Free energy of a four-state model with exclusions on the square lattice

Each site of the infinite square lattice is in one of the states a, b, c, d. Nearest neighbours may not form the pairs ad, bb, cc, cd or dd, in either order. The states have activities (1, 2, 2, 1). Bound κ = lim Z^(1/N), where Z sums these weights on a rectangle of N sites with free boundaries. The free energy per site is −kT ln κ.

Bounds are rounded outwards (lower ones down, upper ones up), and the gaps between them come from the printed numbers.

Let λₙ and μₙ be the growth factors of Z per row on an open strip and on a cylinder, with rows of n sites. Building Z column by column instead uses a matrix S that is symmetric, because the weights are mirror symmetric. Rayleigh's principle for S, with half of a strip as trial vector, gives κ^(n−m) ≥ λₙ/λₘ for odd m < n, and tr Sⁿ gives κⁿ ≤ μₙ for even n (Calkin–Wilf).

Each growth factor is the top eigenvalue of a transfer matrix T. Rows equivalent under spatial symmetry form one class. Entry (i, j) sums the weights of all rows of class j that can follow one of class i. Rows that are forbidden, or that nothing can follow, are left out.

Strip of 1, on a, b, c, d: T = [1 2 2 0; 1 0 2 1; 1 2 0 0; 0 2 0 0] has the characteristic factor x⁴ − x³ − 10x² − 2x + 4, so λ₁ ≈ 3.7402.
Strip of 2, on aa, ab, ac, bc, bd: T = [1 4 4 8 0; 1 2 4 4 2; 1 4 2 4 0; 1 2 2 4 2; 0 2 0 4 2] maps (34, 25, 23, 21, 14) to (394, 288, 264, 242, 162), so 264/23 ≤ λ₂ ≤ 394/34. Numerically, λ₂ ≈ 11.524. Closing it changes nothing, so μ₂ = λ₂.
Strip of 3, on aaa, aab, aac, aba, abc, abd, aca, acb, bab, bac, bcb, bdb, cac, cbc, cbd, dbd: T = [1 4 4 2 8 0 2 8 4 8 8 0 4 8 0 0; 1 2 4 2 8 2 2 4 0 4 0 0 4 8 4 0; 1 4 2 2 4 0 2 8 4 4 8 0 0 0 0 0; 1 4 4 0 0 0 2 8 4 8 8 4 4 0 0 0; 1 4 2 0 0 0 2 8 4 4 8 4 0 0 0 0; 0 2 0 0 0 0 0 4 4 4 8 4 0 0 0 0; 1 4 4 2 8 0 0 0 4 8 0 0 4 8 0 0; 1 2 4 2 8 2 0 0 0 4 0 0 4 8 4 0; 1 0 4 2 8 4 2 0 0 0 0 0 4 8 8 2; 1 2 2 2 4 2 2 4 0 4 0 0 0 0 0 0; 1 0 4 2 8 4 0 0 0 0 0 0 4 8 8 2; 0 0 0 2 8 4 0 0 0 0 0 0 0 8 8 2; 1 4 0 2 0 0 2 8 4 0 8 0 0 0 0 0; 1 4 0 0 0 0 2 8 4 0 8 4 0 0 0 0; 0 2 0 0 0 0 0 4 4 0 8 4 0 0 0 0; 0 0 0 0 0 0 0 0 4 0 8 4 0 0 0 0] maps (55, 39, 37, 41, 34, 22, 38, 33, 35, 21, 33, 24, 29, 29, 20, 14) to (1973, 1399, 1331, 1483, 1209, 794, 1369, 1191, 1257, 761, 1181, 862, 1037, 1051, 710, 500), so 710/20 ≤ λ₃ ≤ 1051/29. Numerically, λ₃ ≈ 35.916.
Cylinder of 3, on aaa, aab, aac, abc: T = [1 6 6 24; 1 4 6 16; 1 6 4 16; 1 4 4 12] has the characteristic factor x³ − 23x² − 22x + 8, so μ₃ ≈ 23.906.
Cylinder of 4, on aaaa, aaab, aaac, aabc, abab, abac, abcb, abdb, acac, acbc, bcbc, bcbd, bdbd: T = [1 8 8 32 8 16 32 0 8 32 32 0 0; 1 6 8 24 4 12 16 4 8 24 16 8 0; 1 8 6 24 8 12 24 0 4 16 16 0 0; 1 6 6 20 4 8 16 4 4 16 16 8 0; 1 4 8 16 4 8 16 8 8 16 16 16 4; 1 6 6 16 4 12 8 4 4 8 0 0 0; 1 4 6 16 4 4 16 8 4 16 16 16 4; 0 2 0 8 4 4 16 8 0 8 16 16 4; 1 8 4 16 8 8 16 0 4 16 16 0 0; 1 6 4 16 4 4 16 4 4 16 16 8 0; 1 4 4 16 4 0 16 8 4 16 16 16 4; 0 2 0 8 4 0 16 8 0 8 16 16 4; 0 0 0 0 4 0 16 8 0 0 16 16 4] maps (18, 13, 12, 11, 12, 7, 11, 8, 10, 10, 11, 8, 6) to (1882, 1356, 1278, 1140, 1254, 716, 1162, 838, 1050, 1044, 1110, 810, 616), so 1110/11 ≤ μ₄ ≤ 1278/12. Numerically, μ₄ ≈ 103.72.

Each eigenvalue lies between a Rayleigh quotient and the largest ratio (Tv)ᵢ/vᵢ of a positive vector (Collatz–Wielandt), and what follows uses those enclosures unrounded, or the exact values. The table takes the best m, and gives the least gap so far in ln κ over the estimated entropy, Δ ≈ 0.70 per site. The time at n = 5 includes finding μ₅.
n | m | κ ≥ | κ ≤ | gap/Δ | time
2 | 1 | 3.0812 | 3.3948 | 14% | <0.01 s
3 | 1 | 3.0988 | – | 13% | <0.01 s
4 | 3 | 3.1233 | 3.1913 | 3.1% | <0.01 s
5 | 3 | 3.1254 | – | 3.0% | 0.01 s
6 | 5 | 3.1305 | 3.1633 | 1.5% | 0.04 s
7 | 5 | 3.1317 | – | 1.4% | 0.04 s
8 | 7 | 3.1347 | 3.1545 | 0.90% | 1 s
9 | 7 | 3.1355 | – | 0.86% | 2 s

Parity matters here: μ₃^(1/3) = 2.881 is below κ. The trial vector may also weight the states a, b, c, d along each side of the strip: (19, 20, 18, 14) lifts √(λ₃/λ₁) from 3.0988 to 3.1024, and (1, 1, 15, 7) lifts √(λ₅/λ₃) from 3.1254 to 3.1363.

Altogether 3.1363 ≤ κ ≤ 3.1545, so 1.1430 ≤ ln κ ≤ 1.1489. With all weights raised to the powers 1 ∓ 0.2, μ₈ gives κ ≤ 2.8910 and κ ≤ 3.4619. As ln κ is convex in that power, chords to κ ≥ 3.1363 bound its slope, the mean log weight per site: 0.407 ≤ ⟨ln w⟩ ≤ 0.494. So the entropy has 0.649 ≤ ln κ − ⟨ln w⟩ ≤ 0.742.